⁷²Ni in the p3/2–f5/2–p1/2–g9/2 shell model with pairing and quadrupole forces, spin 3

⁷²Ni is modelled as 16 neutrons outside an inert ⁵⁶Ni core, in the finite basis of the orbits 1p3/2, 0f5/2, 1p1/2 and 0g9/2 at ε = 0, 0.8, 1.1 and 3.5 MeV. They interact only through pairing of time-reversed states, with G = 0.2 MeV (so that a J = 0 pair in one orbit gains (j + ½)G), and the force −0.05 MeV·(r₁r₂/b²)² P₂(cos θ₁₂) between distinct nucleons, for oscillator orbitals of length b. Bound E, the lowest of the 667 levels with spin I = 3 and either parity.

Bounds are rounded outwards (lower ones down, upper ones up). Gaps come from the printed numbers.

Some diagonal elements of the interaction V, in MeV:
f5/2–f5/2, J = 0, 2, 4: −0.83, −0.02, 0.12
f5/2–p1/2, J = 2, 3: −0.03, 0.14
f5/2–g9/2, J = 2…7: −0.24, −0.08, 0.06, 0.15, 0.11, −0.13
p1/2–p1/2, J = 0: −0.20
p1/2–g9/2, J = 4, 5: 0, 0
g9/2–g9/2, J = 0, 2, 4, 6, 8: −1.37, −0.24, −0.01, 0.18, 0.07
Between J = 0 pairs in p3/2, f5/2, p1/2, g9/2, V ≈ [−0.60, −0.54, −0.57, −0.63; −0.54, −0.83, −0.59, −0.77; −0.57, −0.59, −0.20, −0.45; −0.63, −0.77, −0.45, −1.37].

Average over all determinants of (p3/2)⁴ (f5/2)⁶ (p1/2)² (g9/2)⁴. Pair counts times means of the unrounded V are 6·0.001 for p3/2–p3/2, 24·0.010 for p3/2–f5/2, 8·0.101 for p3/2–p1/2, 15·0.006 for f5/2–f5/2, 12·0.070 for f5/2–p1/2, 1·(−0.200) for p1/2–p1/2 and 6·0.019 for g9/2–g9/2, with a mean of 0 for the other 48 pairs. With Σε = 21, this centroid, taken without regard to spin, is 22.90.

H is the sum over 120 pairs of V + (ε₁ + ε₂)/15, whose lowest eigenvalues are at least −2.419 (J = 0⁺), −0.284 (J = 2⁺), −0.168 (J = 0⁺), −0.097 (J = 1⁺), −0.074 (J = 0⁺), −0.036 (J = 2⁺), −0.016 (J = 4⁺), 0.026 (J = 3⁻), 0.050 (J = 2⁻) and 0.089 (J = 4⁻). So E ≥ 120·(−2.419) ≥ −290.28. By Yang's bound one pair state holds at most 16·8/(2·22) = 32/11 pairs, so filling the multiplets gives E ≥ (32/11)·(−2.419) + (160/11)·(−0.284) + (32/11)·(−0.168) + (96/11)·(−0.097) + (32/11)·(−0.074) + (160/11)·(−0.036) + (288/11)·(−0.016) + (224/11)·0.026 + (160/11)·0.050 + (136/11)·0.089 ≥ −11.31.

Minimizing ⟨H⟩ over two-body density matrices that obey necessary conditions gives a lower bound. Coupled to good angular momentum, the matrix has 65 entries, with ⟨I²⟩ = 12 (which fixes the spin only on average). D, Q and G require ⟨O†O⟩ ≥ 0 for O = aa, a†a† and a†a, and T1 and T2 require ⟨O†O + OO†⟩ ≥ 0 for a†a†a† and a†a†a, in blocks labelled by the rank and parity of O. Where a row's optimum clearly violates a block not yet imposed, one is named.
conditions | blocks, largest size | E ≥ | gap | violated eigenvalue | time
D | 13, 6 | −168.76 | 7269% | G(1⁺): −22 | 30 ms
DQ | 26, 6 | 5.23 | 678% | G(1⁺): −1.4 | 40 ms
DG | 29, 9 | 19.14 | 152% | Q(2⁺): −0.27 | 70 ms
DQG | 42, 9 | 20.06 | 117% | T2(3/2⁺): −0.24 | 90 ms
+T1 | 63, 16 | 20.17 | 113% | T2(3/2⁺): −0.064 | 0.2 s
+T2 | 88, 50 | 20.39 | 104% | – | 1 s
From above, diagonalization in the better parity sector (2,545 states, 0.9 s) gives 23.14. So 20.39 ≤ E ≤ 23.14 MeV, with the lower bound from the +T2 row, whose own certificate isn't printed. Gaps to that upper bound are shares of 2.64 MeV, the depth of V's lowest eigenvalue.

In the trial state, the DQG certificate's squares make up its gap of 3.08 MeV (G 88%, D 10%, Q 2%). Of its 16 G blocks, these matter most. Listed, from unrounded values, are the lowest eigenvalue at the DQ optimum, the MeV lost if the block is dropped, its squares' value in the trial state, and the main transitions in its leading square.
block | eigenvalue | loss | value | transitions
(3⁺) | −0.90 | 0.16 | 1.18 | 32% p1/2→f5/2, 28% f5/2→f5/2, 14% f5/2→p3/2
(1⁺) | −1.43 | 0.091 | <0.001 | 41% f5/2→p3/2, 25% p3/2→f5/2, 21% p3/2→p3/2
(2⁻) | −0.46 | 0.056 | 0.06 | 97% g9/2→f5/2
(3⁻) | −0.48 | 0.055 | 0.10 | 78% g9/2→p3/2, 20% g9/2→f5/2
(4⁻) | −0.75 | 0.052 | 0.15 | 42% g9/2→p1/2, 28% g9/2→f5/2, 26% g9/2→p3/2
(5⁻) | −0.75 | 0.021 | 0.06 | 42% g9/2→p1/2, 30% g9/2→f5/2, 24% g9/2→p3/2
(5⁺) | −0.60 | 0.015 | 1.12 | 99% g9/2→g9/2
(6⁻) | −0.48 | 0.0058 | 0.03 | 81% g9/2→p3/2, 16% g9/2→f5/2

The orbits' occupations (uncertified), and the number of pairs in the fullest J = 0 state:
optimum | p3/2 | f5/2 | p1/2 | g9/2 | pairs
DQ | 3.37 | 5.12 | 1.29 | 6.23 | 9.50
DQG | 3.91 | 5.77 | 1.82 | 4.50 | 1.99
+T1 | 3.92 | 5.80 | 1.85 | 4.43 | 1.95
+T2 | 3.93 | 5.83 | 1.89 | 4.35 | 1.84
diagonalization | 3.99 | 5.98 | 1.99 | 4.04 | 1.02

The lowest level of each of these spins, with the same H, has these two lower bounds and upper bound:
I | DQG | +T2 | E ≤
0 | 19.92 | 20.18 | 20.21
1 | 19.94 | 20.21 | 24.46
2 | 19.99 | 20.28 | 21.62
3 | 20.06 | 20.39 | 23.14
4 | 20.15 | 20.54 | 22.03
5 | 20.27 | 20.72 | 22.91
6 | 20.41 | 20.95 | 21.97
These figures can't order I = 1 against I = 0. Above the I = 0 level, I = 2 lies at 0.07 to 1.44, I = 6 lies at 0.74 to 1.79 and I = 4 lies at 0.33 to 1.85 MeV, and I = 3 and 5 lie above it too. A mixture of the I = 0 and 6 trial states has the same ⟨I²⟩ as I = 3 and an energy of at most 20.72, so no further positivity condition could lift that spin's bound above that energy.